Ising model on the ruby lattice, with J₁, J₂, J₃, W and h

The infinite ruby lattice has sites (−1,−1), (2,−1), (1,1), (3,1), (−1,2), (1,3), repeated with periods (5,0) and (0,5), with metric R² = x² + xy + y². Each site has a spin σ = ±1, and H = Σ J σᵢσⱼ + Σ W σᵢσⱼσₖ − Σ h σᵢ, counting each pair once, with couplings labelled by symmetry class. W acts on every image of the equilateral triangle (1,1), (3,1), (1,3) (1/3 per site).

class | R² | example | pairs per site
1 | 3 | (2,−1) to (1,1) | 1
2 | 4 | (1,1) to (3,1) | 1
3 | 7 | (4,−1) to (1,1) | 1

Bound the ground-state energy per site, E₀, for (J₁, J₂, J₃, W, h) = (6, 1, 1, 1, 16), (6, 3, 1, 1, 11) and (6, 3, 2, 2, 1).

With spatial averages M = ⟨σ⟩, C = ⟨σᵢσⱼ⟩ and T = ⟨σᵢσⱼσₖ⟩, the energy per site is E = J₁C₁ + J₂C₂ + J₃C₃ + (1/3)WT − hM. An inequality that holds in every state of a small cluster can be averaged over all the cluster's symmetry images. That makes it a linear constraint on these moments in any configuration, periodic or not. Below, a, b, c, … are the values on a cluster's sites, in order, and brackets give the classes of their pairs. Each step adds a constraint that the last optimum violates, and minimizes E again. The steps were picked from a wider search, with the final certificate known.

For (6, 1, 1, 1, 16), E = −16M + 6C₁ + C₂ + C₃ + (1/3)T. Term by term, E ≥ −73/3 at the moments (M, C₁, C₂, C₃, T) = (1, −1, −1, −1, −1).
On the pair a (2,−1), b (1,1) [in class 1], L₁ = ⟨(1−a)(1−b)⟩ = 1 − 2M + C₁ ≥ 0. It was −2 at the last optimum; now linear programming gives E ≥ −37/3 at (1, 1, −1, −1, −1).
On (4,−1), (1,1) [in class 3], L₂ = ⟨(1−a)(1−b)⟩ = 1 − 2M + C₃ ≥ 0. It was −2; now E ≥ −31/3 at (1, 1, −1, 1, −1).
On (1,1), (3,1) [in class 2], L₃ = ⟨(1−a)(1−b)⟩ = 1 − 2M + C₂ ≥ 0. It was −2; now E ≥ −25/3 at (1, 1, 1, 1, −1).
On the equilateral triangle a (1,1), b (3,1), c (1,3), add these lines, whose means follow the arrows:
  −(a + b + c) → −3M
  −(ab + ac + bc) → −3C₂
  3abc → 3T
Over 2³ states the least sum is −3, so L₄ = 1 − M − C₂ + T ≥ 0. It was −2, but (1/3, −1/3, −1/3, −1/3, −1) still reaches −25/3.
On the rectangle a (2,−1), b (4,−1), c (1,1), d (3,1) [ac, bd in class 1; ab, cd in 2; ad, bc in 3], ⟨(a+b+c+d−1)²⟩ = 5 − 8M + 4C₁ + 4C₂ + 4C₃ ≥ 1, as the sum is odd, so L₅ = 1 − 2M + C₁ + C₂ + C₃ ≥ 0. It was −2/3; now E ≥ −49/6 at (1/2, 0, 0, 0, −1/2).
The certificate is E + 49/6 = (23/4)L₁ + (3/4)L₂ + (13/12)L₃ + (1/3)L₄ + (1/4)L₅, in which no term is negative. From above, a search of periodic cells suggests σ = −1 only at (−1,−1), (1,3), (3,6), with periods (5,0), (−5,10) (12-site cell). Per cell 6 of 12, 6 of 12 and 6 of 12 pairs are antiparallel, which matches the optimum, so E₀ = −49/6.
Relative to the ordering energy (a uniformly random configuration’s energy minus this one’s), 49/6, the gap went 198%, 51%, 27%, 2.0%, 2.0%, 0, and dropping one constraint reopens it to 141% (L₁), 18% (L₂), 27% (L₃), 2.0% (L₄) or 2.0% (L₅). For general couplings the multipliers are (2J₁ − 2J₂ − 2J₃ − W + h)/4 on L₁, (2J₃ + h − 2J₁ − 2J₂ − W)/4 on L₂, (6J₂ + W + 3h − 6J₁ − 6J₃)/12 on L₃, W/3 on L₄ and (2J₁ + 2J₂ + 2J₃ + W − h)/4 on L₅. Varying J₂ alone, the proof holds for 1/2 ≤ J₂ ≤ 5/2. Below 1/2 the structure is beaten by σ = +1 everywhere, with moments (1, 1, 1, 1, 1). Above 5/2 it is beaten by σ = −1 only at (−1,−1), (−1,2), (1,3), (3,6), with periods (5,0), (−5,10) (12-site cell), with moments (1/3, −1/3, −1/3, 1/3, −1).

For (6, 3, 1, 1, 11), E = −11M + 6C₁ + 3C₂ + C₃ + (1/3)T. With L₁ to L₅, E ≥ −25/3 at (0, −1, −1, 1, −1).
On (1,1), (3,1), (1,3) [all pairs in class 2], (a+b+c)² ≥ 1 gives L₆ = 1 + 3C₂ ≥ 0. It was −2; now E ≥ −7 at (0, −1, −1/3, 1/3, −1).
On (1,1), (3,1), (1,3) [all pairs in class 2; abc in T], L₇ = ⟨(1+a)(1+b)(1+c)⟩ = 1 + 3M + 3C₂ + T ≥ 0. It was −1; now E ≥ −20/3 at (1/3, −1/3, −1/3, 1/3, −1).
The certificate is E + 20/3 = 5L₁ + L₅ + (1/3)L₆ + (1/3)L₇. Take σ = −1 only where y ≡ 1, 4, 7, 8 mod 10 (12-site cell). Per cell 12 of 12, 8 of 12 and 4 of 12 pairs are antiparallel, and the moments are (0, −1, −1/3, 1/3, 0), so E₀ = −20/3.
Relative to the ordering energy, 20/3, the gap went 25%, 5.0%, 0, and dropping one constraint reopens it to 90% (L₁), 20% (L₅), 6.7% (L₆) or 5.0% (L₇). In this structure (1,1) and (2,4) and their periodic copies can each change at no cost, and no two share a term, so the residual entropy is at least (1/6) ln 2 per site.

For (6, 3, 2, 2, 1), E = −M + 6C₁ + 3C₂ + 2C₃ + (2/3)T. With L₁ to L₇, E ≥ −22/3 at (−1/3, −1, 1/3, −1, −1).
On (2,−1), (1,1), (3,1) [ab in 1; bc in 2; ac in 3], (a+b+c)² ≥ 1 gives L₈ = 1 + C₁ + C₂ + C₃ ≥ 0. It was −2/3; now E ≥ −20/3 at (0, −1, 0, 0, −1).
On a (1,−4), b (3,−4), c (−1,−3), d (4,−3), e (1,−2), f (−3,−1), g (−1,−1), k (2,−1), l (4,−1), m (−4,1), o (−2,1), p (1,1), r (3,1), s (−1,2), t (−4,3), u (1,3), v (−3,4), w (−1,4), add:
  2(ac + bd + fm + lr + tv + uw) + eg + ek + go + kp + os + ps → 18C₁
  −(ae + be + cg + dk + fg + kl + mo + ot + pr + pu + sv + sw) → −12C₂
  −(ag + bk + ce + de + fo + gm + kr + lp + ov + pw + st + su) → −12C₃
  2(abe + cfg + dkl + mot + pru + svw) → 12T
Over 2¹⁸ states the least sum is −26, so L₉ = 13 + 9C₁ − 6C₂ − 6C₃ + 6T ≥ 0. It was −2; now E ≥ −59/9 at (0, −1, −1/9, 1/9, −2/3).
The certificate is E + 59/9 = L₅ + (1/3)L₇ + (4/3)L₈ + (1/18)L₉ + (19/6)(1 + C₁). Take σ = −1 only where 10x + y ≡ 1, 2, 4, 7, 8, 11, 13, 14, 16, 17, 28, 29 mod 30 (36-site cell). Per cell 36 of 36, 20 of 36 and 16 of 36 pairs are antiparallel, which matches the optimum, so E₀ = −59/9.
Relative to the ordering energy, 59/9, the gap went 12%, 1.7%, 0, and dropping one constraint reopens it to 3.4% (L₇), 12% (L₈) or 1.7% (L₉). Dropping just L₅ costs nothing. As C₂ = −1/9 + (1/2)L₅ + (1/3)L₇ − (5/6)L₈ − (1/18)L₉ + (5/6)(1 + C₁), any configuration within ε of E₀ has −1/9 − ε ≤ C₂ ≤ −1/9 + ε.

The searches whose results were kept took 0.7 s.